Two qubits with XX coupling, and one mode with anisotropic coupling

With Pauli matrices X, Y, Z and an untruncated oscillator a, in units of a's quantum,
H = Z₁ + Z₂ + X₁X₂ + a†a + [(0.8X₁ − 0.4iY₁ + 0.4X₂ − 0.2iY₂)a† + h.c.].
Bound the ground energy E from below, by sums of squares and by constraints on the ground state's moments.

Bounds are rounded outwards (lower ones down, upper ones up). Gaps and percentages come from the printed numbers.

H is real and commutes with Z₁Z₂(−1)^(a†a). A Ritz state with up to 8 quanta gives E ≤ −2.27513396, which is S ≈ 0.0391 below the uncoupled level at −2.236. Dropping the square A†A with A = 0.8X₁ − 0.4iY₁ + 0.4X₂ − 0.2iY₂ + a leaves −1 + 0.36Z₁ + 0.84Z₂ + 0.36X₁X₂ − 0.16Y₁Y₂, so E ≥ −2.3079, a gap of 0.84 S.

Any other squares A†A may be dropped too, if what remains acts on the qubits alone. Letting A combine a, a† and qubit operators of the same symmetry gives −2.27540, closing 99% of that gap. No single further pair of terms, a Pauli operator times a lowering and a raising operator, gains much.

Allowing every A that is linear in the oscillator is the same as minimizing ⟨H⟩ over moments of degree 2 with all ⟨A†A⟩ ≥ 0, and gives −2.2751358. An eigenstate also has ⟨[H, O]⟩ = 0.
A ground state has ⟨O†[H, O]⟩ ≥ 0 as well, since O cannot lower its energy. One case limits the fourth moment:
O = a²: ⟨1.6X₁a†²a − 0.8iY₁a†²a + 0.8X₂a†²a − 0.4iY₂a†²a + 2a†²a²⟩ ≤ 0.

In the table O runs over the products whose commutator fits the degree, and ⟨Oᵢ†[H, Oⱼ]⟩ is a positive matrix.
constraints | moments | lower bound | gap/S | time
degree 2: squares | 27 | −2.2751358 | 4.7e-5 | 10 ms
and [H, O] | 27 | −2.27513497 | 2.6e-5 | 10 ms
and O†[H, O] | 27 | −2.27513497 | 2.6e-5 | 30 ms
degree 4: squares alone | 65 | −2.2751358 | 4.7e-5 | 20 ms
and O†[H, O] for O = a² | 65 | −2.27513444 | 1.2e-5 | 20 ms
and [H, O] | 65 | −2.27513414 | 4.6e-6 | 40 ms
and O†[H, O] | 65 | −2.27513414* | 4.6e-6 | 0.1 s
*Proved, but the solver was too inaccurate to tell whether these constraints give more.
Squares of degree 4 alone gain nothing, as their quartic terms cannot cancel. The solver's residuals are bounded with the ground state's ‖aᵏψ‖ ≤ 1.8ᵏ, which follows from taking those powers for O. Maximizing ⟨H⟩ under the last row's constraints gives E ≤ −2.2751337 with no trial state.

With ⟨H⟩ held below the Ritz bound, the sixth row encloses these moments of the equal mixture of ground states:
moment | first row's optimum (uncertified) | proved
⟨Z₁⟩ | −0.867 | [−0.8668, −0.8667]
⟨Z₂⟩ | −0.903 | [−0.9035, −0.9034]
⟨X₁X₂⟩ | −0.428 | [−0.4277, −0.4276]
⟨X₁a⟩ | −0.166 | [−0.1662, −0.1661]
⟨iY₁a⟩ | 0.109 | [0.1093, 0.1094]
⟨X₂a⟩ | 0.075 | [0.0754, 0.0755]
⟨iY₂a⟩ | −0.003 | [−0.0034, −0.0033]
⟨a²⟩ | 0.146 | [0.1458, 0.1459]
⟨a†a⟩ | 0.042 | [0.0420, 0.0421]